Cutting an acyclic C₁₄H₁₆ non-Kekulé diradical into fragments: lower bounds in the Hubbard model

The molecule is C₁₄H₁₆, with the SMILES [CH2]C(=C)C(=C)C([CH2])=CC=CC=CC=C. Its 14 carbons, numbered in that order, have one π orbital each, and the 13 bonds are 1–2–3, 4–5, 6–7, 8–9–…–14, 2–4, 4–6 and 6–8. The Hamiltonian is H = −t Σ hᵢⱼ + U Σ nᵢ↑nᵢ↓, where hᵢⱼ = Σσ (c†ᵢσ cⱼσ + h.c.) hops along a bond. Here t = 1 and U = 4, so energies are in units of t.

We bound E₀, the lowest energy of this finite lattice model with 14 π electrons, using interacting pieces of at most six atoms.

Bounds are rounded outwards (lower ones down, upper ones up, after a tiny safety margin that can shift even round values). Gaps and percentages come from the printed numbers.

From above, the best determinant found, with Sᶻ = 1, gives −6.039 and a matrix-product state of bond dimension 200 gives E₀ ≤ −7.373, with a hopping energy of −12.4. For a lower bound, put xᵢ = nᵢ − 1 and qᵢ = xᵢ²/2. Since Σxᵢ = 0, the on-site terms equal 4Σqᵢ. If H is cut into pieces, E₀ is at least the sum of their lowest eigenvalues, each taken over all electron numbers N and spins S (Anderson's bound).

Start with the bonds. Each term is shared equally among those of the 13 pieces that contain it. Like pieces share a row.

piece | how many | N, S | energy ≥
−h₁₂ + 4q₁ + (4/3)q₂ | 4 | 2, 0 | −1.0704
−h₂₄ + (4/3)(q₂ + q₄) | 2 | 2, 0 | −1.4416
−h₆₈ + (4/3)q₆ + 2q₈ | 1 | 2, 0 | −1.3334
−h₈₉ + 2(q₈ + q₉) | 5 | 2, 0 | −1.2361
−h₁₃,₁₄ + 2q₁₃ + 4q₁₄ | 1 | 2, 0 | −1.0001

So E₀ ≥ −4×1.0704 − 2×1.4416 − 1.3334 − 5×1.2361 − 1.0001 = −15.6788. The pieces' ground states disagree: ⟨q₂⟩ is 0.111 in {1, 2} but 0.171 in {2, 4} (the symmetry-averaged trial state has 0.118). Moving a little of a term to the piece where it contributes the higher energy raises the sum.

The next table tunes the shares, then adds a free-electron piece that spans the whole graph (its minimum is −Σ|one-electron levels|), and then lets overlapping pieces trade terms Sᵢ·Sⱼ, xᵢxⱼ and longer hops that cancel in the sum. A piece that lies inside a larger one is dropped.

pieces | how many | atoms in each | equal | tuned | free piece | trades | gap/hopping energy | seconds
bonds | 13 | 2 | −15.679 | −15.530 | −12.755 | −12.755 | 43% | 1.8
stars (an atom and its neighbours) | 9 | 3–4 | −9.470 | −8.302 | −8.302 | −8.253 | 7.1% | 3.0
connected triples | 15 | 3 | −10.403 | −9.409 | −9.380 | −9.296 | 16% | 4.6
connected sets of four | 18 | 4 | −10.403 | −8.038 | −8.038 | −7.915 | 4.4% | 9.4
bonds with all their neighbours | 8 | 4–6 | −9.260 | −7.924 | −7.924 | −7.796 | 3.4% | 15

For the bonds with all their neighbours, the three steps remove 71%, 0% and 7% of the equal shares' gap.

Here is a whole certificate on the bonds with all their neighbours, with the shares from the column “tuned” rounded. One piece is left with no terms. A piece's slack is its mean in the trial state less its bound.

piece | copies | N, S | energy ≥ | slack
−(h₁₂ + h₂₃) − 0.9h₂₄ − 0.75h₄₅ − 0.4h₄₆ + 4(q₁ + q₂ + q₃) + 3.2q₄ + 3.05q₅ − 0.15q₆ | 1 | 6, 0 | −2.269 | 0.038
−0.1h₂₄ − 0.25h₄₅ − 0.2(h₄₆ + h₆₇) − 0.15h₆₈ + 0.9q₄ + 0.95q₅ + 0.85q₆ + 0.7q₇ + 0.05q₈ | 1 | 6, 0 | −0.547 | 0.027
−0.4h₄₆ − 0.8(h₆₇ + h₆₈) − 0.3h₈₉ − 0.1q₄ + 3.35q₆ + 3.3q₇ + 2.7q₈ + 0.2q₉ | 1 | 5, 1/2 | −1.333 | 0.106
−0.05h₆₈ − 0.2h₈₉ − 0.15h₉,₁₀ − 0.05q₆ + 0.6q₈ + 1.05q₉ + 0.2q₁₀ | 1 | 3, 1/2 or 5, 1/2 | −0.254 | 0.041
−0.5h₈₉ − 0.65h₉,₁₀ − 0.15h₁₀,₁₁ + 0.65q₈ + 2.95q₉ + 1.6q₁₀ − 0.15q₁₁ | 1 | 3, 1/2 or 5, 1/2 | −0.907 | 0.130
−0.2h₉,₁₀ − 0.85h₁₀,₁₁ − 0.65h₁₁,₁₂ − 0.2q₉ + 2.2q₁₀ + 4.45q₁₁ + 0.9q₁₂ | 1 | 3, 1/2 or 5, 1/2 | −1.106 | 0.167
−0.35h₁₁,₁₂ − (h₁₂,₁₃ + h₁₃,₁₄) − 0.3q₁₁ + 3.1q₁₂ + 4(q₁₃ + q₁₄) | 1 | 4, 0 | −1.540 | 0.075

So E₀ ≥ −2.269 − 0.547 − 1.333 − 0.254 − 0.907 − 1.106 − 1.540 = −7.956. The slacks add up to 0.584, which is this certificate's gap up to rounding, and 29% of that lies in the piece on {9, 10, 11, 12}. The best entry in the table of all the cuts gives −7.796 ≤ E₀ ≤ −7.373.